Two-sided bounds for a Dirac particle in the exponential well

In the continuum in three dimensions (ħ = c = 1, unit mass), the radial Dirac equations are G′ + κG/r = (1 + E − V)F and F′ − κF/r = (1 − E + V)G, with V = −1.6e^(−0.4r). Bound the lowest level above −1 for κ = −3 (3d5/2) and κ = 2 (3d3/2). Errors are relative to the binding energy 1 − E.

Bounds are rounded outwards (lower ones down, upper ones up). Errors come from the printed numbers.

Eliminating F shows that Q = ∫[(G′ + κG/r)²/(1 + E − V) + (1 − E + V)G²] dr vanishes on an eigenfunction. Its denominator is positive for E > −1, as V ≤ 0. Completing the square with any guess y(r) for −F/G gives Q ≥ ∫(1 + y²)(L − E)G² dr, where L = V + (1 − y² + y′ − 2κy/r)/(1 + y²). So E ≥ inf L. Since Q falls as E rises, any G with Q < 0 at a trial energy under 1 puts a level below it (Talman's minimax). Averages are taken in G². From a simple start, and with coefficients from convex optimization, each step adds the term that does best and can be rounded and proved in interval arithmetic, with near ties going to the shorter formula. A few of the others, picked by rank, are compared with it, using unrounded and uncertified optima. The tables give L at a few radii, the lower bound's error, and the time to round and prove it. Errors are measured from the middle of a validated node count's interval.

Take κ = −3 (3d5/2).
1. With y = 0.26, L = V + (0.9324 + 1.56/r)/1.0676 ≥ 0.8692, tightest at r ≈ 2.5 and ∞.
2. Adding r e^(−0.2r) removes 94% of the error. That gain would be 99% as large with r/(25 + r²) and 34% with r/(1 + r²). With y = 0.02 + 0.176r e^(−0.2r), y′ + 6y/r = 0.12/r + 0.0352(35 − r)e^(−0.2r) and L ≥ 0.9407, tightest at r ≈ 4.6.
3. Adding r/(1 + r²) removes 82% of the error. That gain would be 98% as large with 1/(5 + r) and 69% with r e^(−r). With y = 0.169 + 0.1173r e^(−0.2r) − 0.1726r/(1 + r²), y′ + 6y/r = 1.014/r + 0.02346(35 − r)e^(−0.2r) − 0.1726(7 + 5r²)/(1 + r²)² and L ≥ 0.94433, tightest at r ≈ 1.8 and 4.5.
4. Adding 1/(20 + r) removes 62% of the error. That gain would be 72% as large with r/(400 + r²) and 10% with e^(−r). With y = 0.168 + 0.09r e^(−0.2r) − 0.295r/(1 + r²) + 1.92/(20 + r), y′ + 6y/r = 1.008/r + 0.018(35 − r)e^(−0.2r) − 0.295(7 + 5r²)/(1 + r²)² + 9.6(24 + r)/(r(20 + r)²) and L ≥ 0.94484, tightest at r ≈ 4.0 and 7.2.
A node count gives 0.945151 < E < 0.945152.
step | L(2) | L(2.9) | L(4.5) | L(6.6) | L(10) | error | time
1 | 0.8850 | 0.8757 | 0.9336 | 0.9806 | 0.9902 | 138% | 10 ms
2 | 0.9452 | 0.9438 | 0.9407 | 0.9463 | 0.9686 | 8.1% | 70 ms
3 | 0.94441 | 0.94465 | 0.94434 | 0.94526 | 0.95171 | 1.5% | 0.2 s
4 | 0.94525 | 0.94521 | 0.94488 | 0.94488 | 0.94589 | 0.57% | 0.3 s
G = r³ e^(−0.75r) has ⟨V⟩ ≈ −0.3058325 and ⟨0.75²/(1.94563 − V)⟩ ≈ 0.2514610, whose sum is below −0.05437, so E ≤ 0.94563 (0.87%). The Schrödinger equation gives about 0.96549, rest mass included, which these bounds exclude even without the node count.

Take κ = 2 (3d3/2).
1. With y = −1.44/r + 0.2, y′ − 4y/r = 7.2/r² − 0.8/r and L ≥ 0.8632, tightest at r ≈ 3.4.
2. Adding e^(−0.5r) removes 94% of the error. That gain would be 92% as large with r e^(−r). With y = −1.14/r + 0.218 − 0.797e^(−0.5r), y′ − 4y/r = 5.7/r² − 0.872/r + 0.3985(8 + r)e^(−0.5r)/r and L ≥ 0.9087, tightest at r ≈ 1.8 and 4.2.
3. Adding r/(100 + r²) removes 73% of the error. That gain would be 98% as large with r e^(−0.1r). With y = −1.3/r + 0.16 − 0.522e^(−0.5r) + 1.811r/(100 + r²), y′ − 4y/r = 6.5/r² − 0.64/r + 0.261(8 + r)e^(−0.5r)/r − 9.055(60 + r²)/(100 + r²)² and L ≥ 0.91097, tightest at r ≈ 2.0, 4.1 and 14.
A node count gives 0.911819 < E < 0.911820.
step | L(1) | L(2.4) | L(3.8) | L(5.7) | L(9) | error | time
1 | 1.2377 | 0.9017 | 0.8672 | 0.9119 | 0.9531 | 55% | 50 ms
2 | 0.9536 | 0.9104 | 0.9090 | 0.9126 | 0.9247 | 3.5% | 0.1 s
3 | 0.93440 | 0.91119 | 0.91105 | 0.91184 | 0.91244 | 0.96% | 0.2 s
G = r³ e^(−0.84r) has ⟨V⟩ ≈ −0.3587911 and ⟨(5/r − 0.84)²/(1.91228 − V)⟩ ≈ 0.2710662, whose sum is below −0.08772, so E ≤ 0.91228 (0.52%). G = r³ e^(−0.862√(r² + 0.64)) has ⟨V⟩ ≈ −0.3592117 and ⟨(5/r − 0.862r/√(0.64 + r²))²/(1.91211 − V)⟩ ≈ 0.2713149, whose sum is below −0.08789, so E ≤ 0.91211 (0.33%).

Without the node counts, the best bounds above put E(2) − E(−3) between −0.0347 and −0.0327, which fixes the sign of this spin–orbit splitting.